11 repelling beads joined by 11 springs

Classical beads a to k move in three dimensions. Each of the springs ab, bc, bi, bk, cd, ce, ef, ej, fg, fh, fi has the energy r²/2, and each of the 55 pairs of beads adds 1/r, r being their distance. Springs can cross. Enclose the lowest energy E₀.

Bounds are rounded outwards (lower ones down, upper ones up), the best c down, and energies in other dimensions up. Unless stated otherwise, gaps come from the printed bounds, and shares of the gap are rounded so that they add up.

For any w > 0, 1/r ≥ m(w) − wr²/2 with m = (3/2)w^(1/3), and equality at w = 1/r³. Giving each pair a weight w leaves Σ m(w) plus a quadratic form in the positions, with the matrix Ω = L − L(w), where L is the springs' graph Laplacian and L(w) that of the weights. So Ω ⪰ 0 proves E₀ ≥ Σ m(w).

Equal weights. The degrees are 1, 4, 3, 1, 3, 4, 1, 1, 2, 1, 1, and det(λ − L) = λ(λ − 1)²(λ⁴ − 10λ³ + 29λ² − 23λ + 5)(λ⁴ − 10λ³ + 31λ² − 35λ + 11). Its lowest nonzero root, 0.365, must cover the eigenvalue 11w of L(w), so w = 0.03318 (rounded down) and E₀ ≥ 26.51.

Paths. There are 11, 19, 17, 8 pairs at graph distances D = 1, 2, 3, 4. Try w = c/D³. By Cauchy–Schwarz a pair's r² is at most D times the sum of r² along a shortest path, so it loads each spring there by c/D², shared equally among such paths. The loads, divided by c, are
bc ef: 1 + 5/4 + 6/9 + 2/16 = 3.0417
ce: 1 + 4/4 + 7/9 + 4/16 = 3.0278
bi fi: 1 + 4/4 + 5/9 + 4/16 = 2.8056
ab bk fg fh: 1 + 3/4 + 3/9 + 3/16 = 2.2708
cd ej: 1 + 2/4 + 5/9 + 2/16 = 2.1806
Loads up to 1 keep Ω ⪰ 0, so c ≈ 0.3288. The unrounded c gives m ≈ 1.03527, 0.51764, 0.34509, 0.25882 and E₀ ≥ 29.16. Testing Ω directly allows c = 0.4352, for 32.01.

Free weights. E is convex in the Gram matrix of the beads, so its minimum in 10 dimensions is easy to find, and its unrounded distances give the best w, here rounded down.
pairs | D | r | w | m | r in 3D
ab bk fg fh | 1 | 1.333 | 0.422 | 1.12511 | 1.33
bc ef | 1 | 1.593 | 0.247 | 0.94115 | 1.59
bi fi | 1 | 1.472 | 0.313 | 1.01845 | 1.47
cd ej | 1 | 1.288 | 0.467 | 1.16376 | 1.29
ce | 1 | 1.558 | 0.264 | 0.96226 | 1.56
ac ck eg eh | 2 | 2.606 | 0.0565 | 0.57558 | 2.61
ai gi hi ik | 2 | 2.451 | 0.0679 | 0.61195 | 2.45
ak gh | 2 | 1.772 | 0.179 | 0.84536 | 1.77
bd fj | 2 | 2.548 | 0.0604 | 0.58853 | 2.55
be cf | 2 | 2.631 | 0.0549 | 0.57010 | 2.63
bf | 2 | 2.814 | 0.0448 | 0.53274 | 2.82
ci ei | 2 | 2.049 | 0.116 | 0.73155 | 2.05
cj de | 2 | 2.501 | 0.0639 | 0.59969 | 2.50
ad dk gj hj | 3 | 3.247 | 0.0292 | 0.46190 | 3.25
ae cg ch ek | 3 | 3.729 | 0.0192 | 0.40166 | 3.73
af bg bh fk | 3 | 3.826 | 0.0178 | 0.39165 | 3.83
bj df | 3 | 3.846 | 0.0175 | 0.38944 | 3.85
di ij | 3 | 3.324 | 0.0272 | 0.45111 | 3.32
dj | 3 | 2.950 | 0.0389 | 0.50825 | 2.95
ag ah gk hk | 4 | 4.738 | 0.0094 | 0.31657 | 4.57–4.90
aj dg dh jk | 4 | 4.901 | 0.00849 | 0.30600 | 4.90
Ω has the diagonal 0.181, 2.383, 1.636, 0.25, 1.636, 2.383, 0.181, 0.181, 0.816, 0.25, 0.181, and exact elimination finds only the positive pivots 0.181, 0.538, 1.01, 0.06, 0.521, 1.77, 0.003, 0.003, 0.004, 0.0005. So E₀ ≥ 33.363. Weights of 14 digits (0.02 s) give 33.3809, and with the best of 150 descents in 3D,
33.3809 ≤ E₀ ≤ 33.3826.

Relative to the upper bound, the gap is 21% with equal weights, 13% with paths, 4.1% with the best c and 0.0051% with free weights. The relaxed optimum spans 4 dimensions (numerically), with Σx² = 30.4, 15.4, 1.57, 1.57 along its principal axes. The trial has Σx² = 30.4, 15.4, 3.13. Of the gap, from unrounded values, under 0.1% is the quadratic form Ω, and the tangents lose over 99.9%, led by the row of ag (99.6%). The best energies found in 1D (44.4228) and in 2D (33.5584) obey the same bound.